A vacancy with 12 nuclei, in a field

An electron spin 1/2 has H = 500 Sᶻ + Σ A S·I (model values, MHz) with 3 × ¹⁴N (I = 1, A = 60), 6 × ¹⁴N (I = 1, A = −3) and 3 × ¹⁴N (I = 1, A = −20). Bound the lowest energy E at M = Sᶻ + Σ Iᶻ = −17/2, −1/2 and 13/2.

Bounds are rounded outwards (lower ones down, upper ones up), and the pieces' minima and the coefficients in Hψ/ψ are rounded down. Gains and percentages come from the printed bounds.

A star of bonds has no sign problem, so by Perron–Frobenius each group's total spin K is maximal in the lowest state, K = (3, 6, 3). Give each a piece A S·K + βSᶻ − μm, with m = Sᶻ + Kᶻ. These sum to H − μM if Σβ = 500 + 2μ, and then E ≥ μM + the sum of their minima. Their lower Breit–Rabi levels are −A/4 − μm − ½√(A²(K+½)² + 2Aβm + β²), or AK/2 ± β/2 − μm in the stretched states m = ±(K+½). With μ = 0, β = (500, 0, 0) gives E ≥ −348.205 − 9.000 − 30.000 = −387.205 at every M.

Barta's bound is E ≥ min Hψ/ψ for any ψ > 0, with the off-diagonal elements made negative. View a group as 2K qubits with n up, and take ψ = Π zⁿ. To the diagonal energy, flip-flops add −Σ|A|z(2K − n)/2 with the electron up, and −Σ|A|n/(2z) with it down.

M = −17/2. The basis state Sᶻ = −1/2, Kᶻ = (1, −6, −3) gives E ≤ −(500 + 60×1 + 3×6 + 20×3)/2 = −319. With μ = −28 the minima are:
  A = 60, β = 561, at m = 1/2: −15 + 14 − ½√(210² + 33660 + 561²) ≥ −314.242
  A = −3, β = −45, at m = −13/2 (stretched): −9 + 22.5 − 182 ≥ −168.500
  A = −20, β = −72, at m = −7/2 (stretched): −30 + 36 − 98 ≥ −92.000
So E ≥ −314.242 − 168.500 − 92.000 + 238 = −336.742. With z = (2.9, 0.036, 0.2), Hψ/ψ is at least:
  electron up, Σn = 3: −335.648 + 117n₁ − 1.446n₂ − 8n₃, least at (0, 0, 3): −359.648
  electron down, Σn = 4: −199 − 40.345n₁ − 40.167n₂ − 40n₃, least at (4, 0, 0): −360.38
So E ≥ −360.38 by Barta. Diagonalizing 25 states certifies [−336.7225, −336.7224], with ⟨Kᶻ⟩ ≈ (0.96, −6.00, −2.99).

M = −1/2. The basis state Sᶻ = −1/2, Kᶻ = (3, 0, −3) gives E ≤ −(500 + 60×3 + 20×3)/2 = −370. With μ = 1.4 the minima are:
  A = 60, β = 419, at m = 5/2: −15 − 3.5 − ½√(210² + 125700 + 419²) ≥ −312.338
  A = −3, β = 72.8, at m = −1/2: 0.75 + 0.7 − ½√(19.5² + 218.4 + 72.8²) ≥ −36.951
  A = −20, β = 11, at m = −5/2: 5 + 3.5 − ½√(70² + 1100 + 11²) ≥ −30.619
So E ≥ −312.338 − 36.951 − 30.619 − 0.7 = −380.608. With z = (2.98, 2.76, 1.11), Hψ/ψ is at least:
  electron up, Σn = 11: −453.68 + 119.4n₁ + 2.64n₂ + 1.1n₃, least at (0, 5, 6): −433.88
  electron down, Σn = 12: −199 − 40.068n₁ + 0.956n₂ + 0.99n₃, least at (6, 6, 0): −433.672
So E ≥ −433.88 by Barta. Diagonalizing 97 states certifies [−377.8982, −377.8981], with ⟨Kᶻ⟩ ≈ (2.98, −0.001, −2.99).

M = 13/2. The basis state Sᶻ = −1/2, Kᶻ = (3, 6, −2) gives E ≤ −(500 + 60×3 − 3×6 + 20×2)/2 = −351. With μ = 7 the minima are:
  A = 60, β = 346, at m = 5/2: −15 − 17.5 − ½√(210² + 103800 + 346²) ≥ −291.159
  A = −3, β = 51, at m = 11/2: 0.75 − 38.5 − ½√(19.5² − 1683 + 51²) ≥ −55.766
  A = −20, β = 117, at m = −5/2: 5 + 17.5 − ½√(70² + 11700 + 117²) ≥ −64.519
So E ≥ −291.159 − 55.766 − 64.519 + 45.5 = −365.944. With z = (2.97, 80.3, 12.9), Hψ/ψ is at least:
  electron up, Σn = 18: −2555 + 119.1n₁ + 118.95n₂ + 119n₃, least at (0, 12, 6): −413.6
  electron down, Σn = 19: −199 − 40.102n₁ + 1.481n₂ + 9.224n₃, least at (6, 12, 1): −412.616
So E ≥ −413.6 by Barta. Diagonalizing 49 states certifies [−360.1588, −360.1587], with ⟨Kᶻ⟩ ≈ (2.98, 6.00, −1.99).

Each bound's distance from the upper end of E's enclosure, relative to that end's gain below the basis state. The last two bounds optimize a log ψ that is quadratic in the n's:
M | gain | pieces | Barta | quadratic, lower | quadratic, upper
−17/2 | 17.7224 | 0.11% | 133% | −336.7225 (<0.01%) | −336.7223 (<0.01%)
−1/2 | 7.8981 | 34% | 709% | −379.49 (20%) | −377.8962 (0.024%)
13/2 | 9.1587 | 63% | 584% | −363.14 (33%) | −360.1547 (0.044%)